Two electrons in an elliptic quantum dot

Two electrons in a trap with frequencies 1 and 1.8 have the relative Hamiltonian H = p² + ¼[x² + 3.24y²] + λ/r on ℝ², in oscillator units, with λ = 14. E₁ ≤ E₂ ≤ … are its singlet levels that are odd in x and odd in y.

Bounds, including ρ, are rounded outwards (lower ones down, upper ones up). Gaps come from the printed numbers.

At λ = 0, the levels (i + ½) + 1.8(j + ½), with i odd and j odd, begin with 4.2 at (1, 1), 6.2 at (3, 1), 7.8 at (1, 3), 8.2 at (5, 1), 9.8 at (3, 3), 10.2 at (7, 1), 11.4 at (1, 5), 11.8 at (5, 3), 12.2 at (9, 1) and 13.4 at (3, 5). The tangent 14/r ≥ 21/3.19 − 7r²/3.19³ takes 0.8626 off each squared trap frequency, leaving modes 0.3707 and 1.5419. So E₁ ≥ 9.452 from 6.5831 + 1.5 × 0.3707 + 1.5 × 1.5419 and E₂ ≥ 10.193 from 6.5831 + 3.5 × 0.3707 + 1.5 × 1.5419.

Trial functions are rᵏ sin lθ exp(−0.325r²), with θ the angle from the x axis and |l| ≤ k ≤ D. H sends rᵏ to (l² − k²)rᵏ⁻² + λrᵏ⁻¹ + (1.3k + 1.3)rᵏ + (0.3875 − 0.56 cos²θ)rᵏ⁺², and between l = 2, 4 and 6, cos²θ has diagonal 1/2, 1/2, 1/2 and couplings 1/4 and 1/4.

Levels rise with λ, and if Eₙ₊₁ ≥ ρ, a state with mean η < ρ and variance σ² proves Eₙ ≥ η − σ²/(ρ − η). So start from E₁₀ ≥ 13.4, and raise λ while the Ritz value of E₉ (D = 28) stays under that.
λ | Ritz values just below η | η − σ²/(ρ − η) | from here on
3.5 | 11.05, 11.41, 12.74, 12.95 | 13.3288 − (1.0×10⁻⁸)/(13.4 − 13.3288) | E₉ ≥ 13.328
4.5 | 9.92, 11.39, 11.76, 13.08 | 13.2865 − (5.7×10⁻¹⁰)/(13.328 − 13.2865) | E₈ ≥ 13.286
5 | 9.84, 10.11, 11.56, 11.93 | 13.2465 − (8.9×10⁻¹¹)/(13.286 − 13.2465) | E₇ ≥ 13.246
8.75 | 9.67, 11.15, 11.51, 12.75 | 13.2153 − (1.1×10⁻⁹)/(13.246 − 13.2153) | E₆ ≥ 13.215
10 | 8.59, 10.12, 11.57, 11.95 | 13.1375 − (2.5×10⁻¹⁰)/(13.215 − 13.1375) | E₅ ≥ 13.137
13.25 | 9.73, 11.24, 12.62 | 13.0515 − (7.9×10⁻¹¹)/(13.137 − 13.0515) | E₄ ≥ 13.051

At λ = 14, take ρ = 13.051. On the lowest three Ritz vectors, each negative eigenvalue μ of H − ρ against (H − ρ)² gives one of Lehmann's lower bounds ρ + 1/μ, from E₃ down. E₁'s gap is relative to its Coulomb shift 5.78.
D | functions | E₃ | E₂ | E₁ | σ² for E₁ | gap | time
4 | 4 | [10.27, 14.05] | [−503.64, 13.05] | ≤ 10.360 | 1.1 | – | 7 ms
6 | 9 | [11.05, 13.26] | [9.88, 11.93] | ≤ 10.050 | 0.28 | – | 8 ms
8 | 16 | [11.46, 13.01] | [9.98, 11.59] | [2.93, 10.00] | 0.052 | 122% | 10 ms
12 | 36 | [12.56, 12.87] | [11.482, 11.494] | [9.98292, 9.98311] | 0.00051 | 0.0033% | 20 ms
16 | 64 | [12.8497, 12.8545] | [11.492043, 11.492107] | [9.98306326, 9.98306392] | 2.0×10⁻⁶ | 1.1×10⁻⁵% | 40 ms
24 | 144 | [12.854336227, 12.854336325] | [11.492100049, 11.492100051] | [9.983063800, 9.983063801] | 8.8×10⁻¹² | 1.7×10⁻⁸% | 90 ms
For E₁ alone, ρ = 10.193 would have served too. E₁'s trial state has weights 0.6158, 0.3206, 0.0571, 0.0060, 0.0005 in l = 2, 4, 6, 8, 10, and under 0.0001 in each other l.